The one-dimensional exponential model of [Li–H]⁺

Three electrons on a continuous line repel by w(r) = exp(−r/3), in atomic units. Fixed nuclei of charges 3 and 1 at x = −1.5 and 1.5 attract each with v(x) = −3 exp(−|x + 1.5|/3) − exp(−|x − 1.5|/3). E is the lowest doublet, and E′ the second doublet. Nuclear repulsion is not included.

Bounds, including those on v and orbital energies, are rounded outwards (lower ones down, upper ones up). Gaps come from the printed numbers.

Cutting the line at ±13 with Neumann conditions can only lower E, and v ≥ −0.073 outside. With one, two or three electrons out there, their repulsion dropped and the rest bounded as below, the energy is at least −4.584 − 0.073 = −4.657, −2.662 − 2 × 0.073 = −2.808 or −3 × 0.073 = −0.219. So a lower bound for |x| < 13 holds on the whole line, up to −4.657.

At the nuclei, v(−1.5) = −3 − exp(−1) = −3.368 and v(1.5) = −3 exp(−1) − 1 = −2.104. Inside the cuts, orbitals 1 to 5 have energies of at least −2.662, −1.950, −1.507, −1.105, −0.775. Dropping w gives E ≥ −2 × 2.662 − 1.950 = −7.274.

A preliminary trial state gives E ≤ −5.54. Bazley's inequality w ≥ P[P(w + c)⁻¹P]⁻¹P − c holds for any projection P and shift c > 0. If P keeps the orbital products with energy under the cutoff −5.54 + 3c, all others stay at or above −5.54, and a finite matrix gives the bound. Projected singly, the pairs in the orbitals (1,1,2), even or odd under exchange, would trade means for harmonic means:
pair | number | ⟨w⟩ | 1/⟨1/(w + 0.2)⟩ − 0.2
(1,1) even | 1 | 0.759 | 0.729
(1,2) odd | 1.5 | 0.587 − 0.074 ≈ 0.513 | 0.480
(1,2) even | 0.5 | 0.587 + 0.074 ≈ 0.661 | 0.607
First order is about −7.274 + 0.759 + 1.5 × 0.513 + 0.5 × 0.661 ≈ −5.415. The cutoff −4.94 keeps 31 doublets and gives −5.550. The best trial state's main configurations in the first eight orbitals have these uncertified weights.
orbitals | energy | in that matrix's lowest state | in the best trial state
(1,1,2) | −2 × 2.662 − 1.950 = −7.274 | 0.7989 | 0.7970
(1,1,3) | −2 × 2.662 − 1.507 = −6.831 | 0.1032 | 0.1025
(1,1,4) | −2 × 2.662 − 1.105 = −6.429 | 0.0603 | 0.0609
(1,2,3) | −2.662 − 1.950 − 1.507 = −6.119 | 0.0307 | 0.0318
(1,1,5) | −2 × 2.662 − 0.775 = −6.099 | 0.0020 | 0.0019
(1,2,2) | −2.662 − 2 × 1.950 = −6.562 | 0.0022 | 0.0019
(1,2,4) | −2.662 − 1.950 − 1.105 = −5.717 | 0.0007 | 0.0010
all others | – | 0.0020 | 0.0030

Rayleigh–Ritz with walls at ±13 gives upper bounds, and gaps are relative to w's effect, 1.73.
c | cutoff | Neumann states | lower | upper | gap
0.2 | −4.94 | 31 | −5.5493 | −5.5422 | 0.41%
0.5 | −4.04 | 79 | −5.5460 | −5.5429 | 0.18%
1 | −2.54 | 321 | −5.5445 | −5.5433 | 0.069%
1.5 | −1.04 | 880 | −5.54404 | −5.54351 | 0.031%
So −5.54404 ≤ E ≤ −5.54351. Removing electrons in turn (the least spin is lowest, by Lieb–Mattis) leaves [Li–H]²⁺ in [−4.58364, −4.58362], costing 0.95987 to 0.96042, then [Li–H]³⁺ in [−2.66174, −2.66173], costing 1.92188 to 1.92191.

The same method encloses the other state.
state | bound without w (inside the cuts) | main orbitals and weight | lower | upper | minus E
second doublet | −6.831 | (1,1,3), 65% | −5.17915 | −5.17864 | [0.36436, 0.36540]

Moving the two nuclei gives:
distance | nuclear repulsion | that plus E | E′ − E
2 | 3w(2) = 1.5403 | [−4.3266, −4.3253] | [0.3792, 0.3817]
2.5 | 3w(2.5) = 1.3038 | [−4.3976, −4.3964] | [0.3744, 0.3768]
3 | 3w(3) = 1.103638 | [−4.44041, −4.43987] | [0.36436, 0.36540]
3.5 | 3w(3.5) = 0.9342 | [−4.4652, −4.4640] | [0.3451, 0.3475]
4.5 | 3w(4.5) = 0.6694 | [−4.4798, −4.4787] | [0.2924, 0.2947]
The total falls at each step outwards.